Relaxation of a shock in a biased exclusion process with up to 2 particles a site

A particle hops from a site with a to a neighbour with b at rate u(a)v(b) times 2/3 to the right and 1/3 to the left, where u(1…2) = 3, 1 and v(0…1) = 1, 4. Detailed balance makes minus the generator similar to a symmetric H = Σhᵢ on the infinite chain. Bound Δ, the infimum of its positive spectrum over finite changes to the empty chain, the full chain and the kink that is empty on the left and full on the right.

All bounds are rounded outwards (lower ones down, upper ones up). The percentage width comes from the printed bounds, as does the percentage after “at least”, which is rounded down.

By occupations, minus the generator has these nonzero blocks on one bond:
01 10: [[1,−1], [−2,2]], eigenvalues 0, 3
02 11 20: [[1,−1,0], [−24,36,−12], [0,−2,2]]/3, characteristic polynomial x(9x² − 117x + 62), eigenvalues 0, (39 − √1273)/6, (39 + √1273)/6
12 21: [[4,−4], [−8,8]]/3, eigenvalues 0, 4
The largest eigenvalue of any block is at most 25/2. The slowest blocks on two bonds are
002 011 020 101 110 200: [[1,−1,0,0,0,0], [−24,39,−12,−3,0,0], [0,−2,3,0,−1,0], [0,−6,0,9,−3,0], [0,0,−24,−6,42,−12], [0,0,0,0,−2,2]]/3, characteristic polynomial x(27x⁵ − 864x⁴ + 8358x³ − 23154x² + 18439x − 3990), eigenvalues 0, 0.355, 0.770, 2.73, 13.5, …
012 021 102 111 120 201 210: [[7,−4,−3,0,0,0,0], [−8,9,0,−1,0,0,0], [−6,0,7,−1,0,0,0], [0,−24,−24,72,−12,−12,0], [0,0,0,−2,6,0,−4], [0,0,0,−2,0,5,−3], [0,0,0,0,−8,−6,14]]/3, eigenvalues 0, 0.398, 1.80, 2.56, 4.80, …
022 112 121 202 211 220: [[1,−1,0,0,0,0], [−24,40,−4,−12,0,0], [0,−8,12,0,−4,0], [0,−2,0,3,−1,0], [0,0,−8,−24,44,−12], [0,0,0,0,−2,2]]/3, characteristic polynomial x(81x⁵ − 2754x⁴ + 28755x³ − 90522x² + 75992x − 17024), eigenvalues 0, 0.365, 0.770, 3.47, 13.9, …

Upper bounds. A lone particle or hole has the band w(1 − (2√2/3)cos k), with w = 3 or 4, so Δ ≤ 0.17158. A kink's sector has exactly one zero mode, so by min–max the second level of any truncation is at least Δ. The configurations …0022…, …001122…, …0010122…, …002022…, …0012122… give [[1,−1,0,0,0], [−24,43,−3,−12,−4], [0,−6,16,0,0], [0,−2,0,4,0], [0,−8,0,0,19]]/3, whose lowest level is about 0.0939 and whose second is at most 1.16. A droplet, a few particles in the empty chain or holes in the full one, has no zero mode, so its first level counts. It is taken up to translation, at k = 0. Keeping more and more configurations:
sector of | configurations kept | Δ ≤ | seconds, including any abandoned larger truncations
…0022… | 5, 19, 147 | 1.16, 0.616, 0.290 | 0.7
…00122… | 6, 22, 164 | 2.10, 0.964, 0.388 | 0.8
…00200… | 3, 5, 9, 15, 31 | 0.205, 0.170, 0.159, 0.158, 0.157 | 0.04
…002100… | 8, 19, 53, 134, 526 | 0.656, 0.375, 0.291, 0.277, 0.276 | 1
…22022… | 3, 5, 9, 15, 31 | 0.235, 0.192, 0.178, 0.177, 0.177 | 0.03
…220122… | 8, 19, 53, 134, 526 | 0.691, 0.429, 0.341, 0.327, 0.325 | 1

Lower bounds. Let εₘ be the least nonzero level of m consecutive terms with open ends. Terms more than 1 apart commute, so their products are ≥ 0, and ‖h‖ ≤ 25/2. Squaring the block and adding its translates, as Knabe did, then gives Δ ≥ (mεₘ − 25/2)/(m − 1), which no length below makes positive. More flexibly, a semidefinite program makes Σᵢⱼhᵢhⱼ/(m − |i − j|) − γΣhᵢ/m + Y⊗1 − 1⊗Y ≥ 0 on the block, where Y acts on the excited states of m − 1 terms, within each class of strings that they connect. Over all translates Y cancels and only distant products are missing, so H² ≥ γH and Δ ≥ γ.
m | largest matrix | εₘ ≥ | particles in it | unknowns in Y | γ | seconds
2 | 7 | 0.3553 | 2 | 5 | fails (≈ −0.87) | 0.02
3 | 19 | 0.2649 | 4 | 57 | 0.0376 | 0.06
4 | 51 | 0.2181 | 4 | 513 | 0.100 | 0.4
5 | 141 | 0.1918 | 6 | 4355 | 0.118 | 20
6 | 393 | 0.1747 | 6 | – | not run | 0.4

What mattered at m = 4. Each version of that inequality is limited by a worst block state (uncertified), whose products at distance 0, 1, … add up to about the best γ, in units of its energy. With Y = 0 it has 9, 34, 41, 16% of its energy on successive terms, whereas Y forces equal shares.
version | % of its energy in the leading parts of h, by particles n on the bond | products by distance | γ
Y = 0 | n = 2: 53, n = 3: 32, n = 1: 15 | 3.891, −4.183, 0.058, 0.003 | none
no products beyond distance 1 | n = 2: 90, n = 3: 6, n = 1: 4 | 1.100, −1.191 | none
full | n = 2: 70, n = 3: 16, n = 1: 14 | 1.651, −1.581, 0.029, 0.001 | 0.100

So 0.118 ≤ Δ ≤ 0.157, a width of 25% of the upper bound. The sector of …00200… therefore has a level at least 8.4% below the lone particle's and hole's bands.